A lower bound from overlapping impurity models for a C₁₄H₈ anion with three pentagons and one heptagon in the Hubbard model

The neutral parent is C₁₄H₈, with the SMILES C1=CC2=CC3=CC=CC=C4C=C1C2=C43. Its 14 carbons, numbered in that order, have one π orbital each, and the 17 bonds are 1–2–…–14, 1–12, 3–13, 5–14 and 10–14. The Hamiltonian is H = −t Σ hᵢⱼ + U Σ nᵢ↑nᵢ↓, where hᵢⱼ = Σσ (c†ᵢσ cⱼσ + h.c.) hops along a bond. Here t = 1 and U = 1.5, so energies are in units of t.

We bound E₀, the lowest energy of this finite lattice model with 15 π electrons, by writing H as small impurity models plus free electrons.

Bounds are rounded outwards (lower ones down, upper ones up). Gaps and their percentages come from the printed numbers.

The Hückel levels are −2.595, −1.894, −1.732, −1.369, −1, −0.623, −0.352, 0, 0.609, 1, 1.732, 2, 2.043 and 2.180, so 15 free electrons leave an open shell, with one in the orbital at 0. The best determinant found gives −13.094 and a matrix-product state of bond dimension 320 gives E₀ ≤ −13.558. The difference, 0.464, serves as the correlation energy.

Let P be the spin-summed density matrix of free electrons at a temperature τ. For τ = 0.2, the best of seven tried for single atoms, the chemical potential is 0.06 and the occupations, each rounded from its full value, are over 1.99 (×4), 1.99, 1.94, 1.78, 1.16, 0.12, 0.02 and under 0.01 (×4). In P, atom i is tied to just one other orbital, its bath fᵢ ∝ Σ Pᵢⱼcⱼ over j ≠ i. Since 1.5n↑n↓ = 0.75(n − 1)² + 0.75(n − 1), we take from H, for each atom, the two-orbital piece 0.75(nᵢ − 1)² − vΣσ(c†ᵢσfᵢσ + h.c.) + a(nᵢ − 1) + b(Σσ f†ᵢσfᵢσ − 1), with fᵢ normalized. What remains has no interaction, and the lowest energies of all the parts add up to a lower bound, although the fᵢ overlap. A piece's lowest energy is taken over all electron numbers. Below, fᵢ is row i of 100P, rounded and without its smallest entries, for the first of the equivalent atoms; v, a and b are tuned; and the slack is the piece's mean in the symmetry-averaged trial state less its bound.

atoms | fᵢ ∝ | v | a | b | energy ≥ | slack
1, 2 | 71c₂ + 50c₁₂ − 15c₄ − 14c₃ − 14c₁₃ + 11c₅ − 8c₁₀ − 6c₇ + 5c₆ + 4c₉ | 0.34 | −0.06 | 0.18 | −0.4147 | 0.059
3, 12 | 58c₄ + 50c₂ + 48c₁₃ − 14c₁ − 12c₆ − 11c₅ − 8c₁₂ − 8c₁₄ + 5c₈ + 4c₇ − 4c₁₀ | 0.49 | 0.09 | 0.35 | −0.6897 | 0.070
4, 11 | 58c₃ + 57c₅ − 20c₁₄ − 17c₇ − 15c₁ + 14c₁₁ − 11c₁₃ + 8c₉ − 7c₁₀ | 0.29 | −0.14 | 0.08 | −0.3263 | 0.069
5, 10 | 57c₄ + 53c₆ + 46c₁₄ − 14c₈ − 12c₁₃ + 11c₁ − 11c₃ − 8c₂ − 7c₁₁ − 6c₉ + 6c₁₀ − 4c₁₂ | 0.49 | −0.18 | −0.06 | −0.6776 | 0.089
6, 9 | 68c₇ + 53c₅ − 23c₉ − 12c₃ − 12c₁₃ + 8c₁₁ + 8c₁₄ − 6c₁₀ + 5c₁ + 4c₂ + 3c₈ | 0.3 | −0.2 | −0.23 | −0.3328 | 0.074
7, 8 | 68c₆ + 58c₈ − 17c₄ − 14c₁₀ − 12c₁₄ + 9c₁₃ − 6c₁ + 5c₁₂ + 4c₃ + 3c₉ | 0.37 | −0.14 | −0.11 | −0.4548 | 0.068
13 | 55c₁₄ + 48c₃ + 48c₁₂ − 14c₁ − 14c₂ − 12c₅ − 12c₆ − 12c₉ − 12c₁₀ − 11c₄ − 11c₁₁ + 9c₇ + 9c₈ | 0.54 | 0.08 | 0.46 | −0.8005 | 0.030
14 | 55c₁₃ + 46c₅ + 46c₁₀ − 20c₄ − 20c₁₁ − 12c₇ − 12c₈ − 8c₃ + 8c₆ + 8c₉ − 8c₁₂ | 0.33 | −0.17 | −0.04 | −0.3879 | 0.060

The 14 pieces add up to at least −6.9802. H's one-body matrix less theirs has eigenvalues e = −1.903, −0.972, −0.933, −0.486, −0.078, 0.081, 0.197 (twice), 0.199 (twice), 0.395, 0.699, 1.431 and 1.483, and the remainder is Σ e(n − 1) over those orbitals, plus (U/2)(15 − 14) = 0.75. With 15 electrons Σ e(n − 1) is at least −8.500, so E₀ ≥ 0.75 − 8.5 − 6.9802 = −14.7302. The 14 pieces' slacks add up to 0.948, which is 81% of the 1.1722 between this and the upper bound.

With P unrounded, τ sets how far the baths reach. A piece can also be a bond with its baths (orthogonalized to it and each other), any one-body terms and tuned shares of U. Each bound is found and verified in about 0.1 s for atoms and 0.9 s for bonds, and gaps are shares of the correlation energy.

τ | neighbours' share of Σ Pᵢⱼ², i ≠ j | E₀ ≥ from 14 atoms | gap | E₀ ≥ from 17 bonds | gap
0.1 | 86% | −14.746 | 256% | −14.152 | 128%
0.2 | 89% | −14.717 | 250% | −14.135 | 124%
0.3 | 91% | −14.724 | 251% | −14.117 | 120%
0.5 | 95% | −14.840 | 276% | −14.134 | 124%
0.7 | 98% | −14.991 | 309% | −14.185 | 135%
1 | 99% | −15.166 | 347% | −14.237 | 146%
2 | 99.8% | −15.250 | 365% | −14.300 | 160%

At τ = 0.3, the 26 connected triples with their baths (up to six orbitals, 53 s) give E₀ ≥ −13.825, a gap of 58%. Without baths, the bounds and gaps are −17.590 (869%) for atoms, −16.556 (646%) for bonds, −15.488 (416%) for triples and −14.757 (258%) for connected sets of four. At best, −13.825 ≤ E₀ ≤ −13.558. At other U, the best of those temperatures give:

U | best determinant | E₀ ≤ | τ | E₀ ≥ from atoms | gap | τ | E₀ ≥ from bonds | gap
0.5 | −17.1145 | −17.1637 | 0.2 | −17.5211 | 726% | 0.1 | −17.2602 | 196%
1 | −15.103 | −15.307 | 0.2 | −16.047 | 363% | 0.1 | −15.601 | 144%
2 | −11.087 | −11.920 | 0.3 | −13.494 | 189% | 0.5 | −12.738 | 98%
4 | −4.514 | −6.463 | 1 | −9.325 | 147% | 1 | −7.838 | 71%
8 | 2.879 | 0.891 | 2 | −2.779 | 185% | 2 | −0.988 | 95%